Consistent marginals for the spin-½ Heisenberg bond-alternating chain

Each cell n ∈ ℤ has spins aₙ and bₙ of length ½ (ħ = 1), and

H = Σₙ [aₙ·bₙ + 0.5 bₙ·aₙ₊₁].

Bound the ground-state energy per cell, e, by requiring a cluster's density matrix to look translation invariant.

Gaps and percentages come from the printed, rounded numbers, unless stated otherwise.

On the consecutive sites a₁, b₁, a₂, b₂, a₃, b₃, a₄ (written a₁…a₄), sharing each term equally among its copies gives

K = (1/3) (a₁·b₁ + a₂·b₂ + a₃·b₃) + (1/6) (b₁·a₂ + b₂·a₃ + b₃·a₄),

whose translates add up to H. The sectors of K begin at −0.7884 for total spin ½ (14 multiplets), −0.506 for 3/2 (14), −0.103 for 5/2 (6) and 0.375 for 7/2 (1). So e ≥ −0.7884 (bounds are verified and rounded outwards). Averaged over translations, the true state has the same reduced density matrix (marginal) on a₁…a₃ and a₂…a₄, and minimizing ⟨K⟩ under that condition raises the bound to −0.7780. To see what matters, each row below requires one more operator to have the same mean on all its copies in the cluster. Each was picked for its gain and simplicity, from up to 13 tried at that step.

operator | copies' means in the previous optimal density matrix | e ≥ | part of the full gain so far | lost if only this row is dropped (from unrounded values)
(aₙ·bₙ)(aₙ₊₁·bₙ₊₁) | 0.538, 0.487 | −0.7792 | 88% | under 0.1%
aₙ·bₙ | −0.723, −0.708, −0.704 | −0.7784 | 96% | 4%
bₙ·aₙ₊₁ | −0.127, −0.125, −0.138 | −0.7780 | 100% | 3%

The multipliers of these conditions add terms that cancel between translates. Rounded, they give the certificate

K′ = 0.5 a₂·b₂ + 0.5 a₃·b₃ + 0.12 b₁·a₂ + 0.26 b₂·a₃ + 0.12 b₃·a₄ − 0.04 (a₁·b₁)(a₂·b₂) + 0.04 (a₂·b₂)(a₃·b₃).

The sectors of K′ begin at −0.7780 for total spin ½, −0.747 for 3/2, −0.311 for 5/2 and 0.375 for 7/2. So e ≥ −0.7780.

Matrix-product states of bond dimension χ give e ≤ −0.759 (χ = 2), −0.77687 (χ = 4) and −0.776931 (χ = 8 to 32). The best product state found has −0.375000, so the correlation energy is about 0.401931. The table's three lower bounds impose no condition, equal means for the terms of H, and equal marginals. The gap from the third to −0.776931 is given relative to the correlation energy.

best cluster tried of each length | states | no condition | terms of H | marginals | gap | time
a₁b₁a₂ | 8 | −0.809 | −0.809 | −0.809 | 8.0% | 0.4 s
a₁…b₂ | 16 | −0.809 | −0.809 | −0.809 | 8.0% | 0.03 s
a₁…a₃ | 32 | −0.794 | −0.7822 | −0.7822 | 1.3% | 0.04 s
a₁…b₃ | 64 | −0.793 | −0.7822 | −0.7822 | 1.3% | 0.07 s
a₁…a₄ | 128 | −0.7884 | −0.7780 | −0.7780 | 0.27% | 0.08 s
a₁…b₄ | 256 | −0.788 | −0.7780 | −0.7780 | 0.27% | 0.1 s
a₁…a₅ | 512 | −0.7856 | −0.77720 | −0.77717 | 0.059% | 0.2 s
a₁…b₅ | 1024 | −0.7848 | −0.77720 | −0.77717 | 0.059% | 0.5 s
a₁…a₆ | 2048 | −0.7838 | −0.777021 | −0.776986 | 0.014% | 5 s

Hence −0.776986 ≤ e ≤ −0.776931. The lower bound comes from the marginals on a₁…a₆, by a separate certificate that is not printed.

uncertified mean | optimum on 7 spins | on 11 | trial state
aₙ·bₙ | −0.715 | −0.718 | −0.719
bₙ·aₙ₊₁ | −0.127 | −0.117 | −0.116
(aₙ·bₙ)(aₙ₊₁·bₙ₊₁) | 0.527 | 0.531 | 0.531

The optimum has entropy 1.00 bits on a₁…a₄ but 1.15 on a₁…a₃, a drop that no translation-invariant state can have. On a₁…a₆ the drop is 0.14 bits.

With coefficient g on O = bₙ·aₙ₊₁, equal marginals within a₁…a₅ and freshly optimized trial states with χ ≤ 16 give:

g | e ≥ | e ≤ | product state | gap | ⟨O⟩ at the optimum | in the trial state
0.25 | −0.756259 | −0.756254 | −0.312500 | 0.0011% | −0.052 | −0.052
0.5 | −0.77717 | −0.776931 | −0.375000 | 0.059% | −0.119 | −0.116
0.75 | −0.8195 | −0.8163 | −0.4375 | 0.84% | −0.232 | −0.205
1 | −0.904 | −0.886 | −0.500 | 4.7% | −0.452 | −0.413
1.5 | −1.2033 | −1.2010 | −0.6250 | 0.40% | −0.679 | −0.687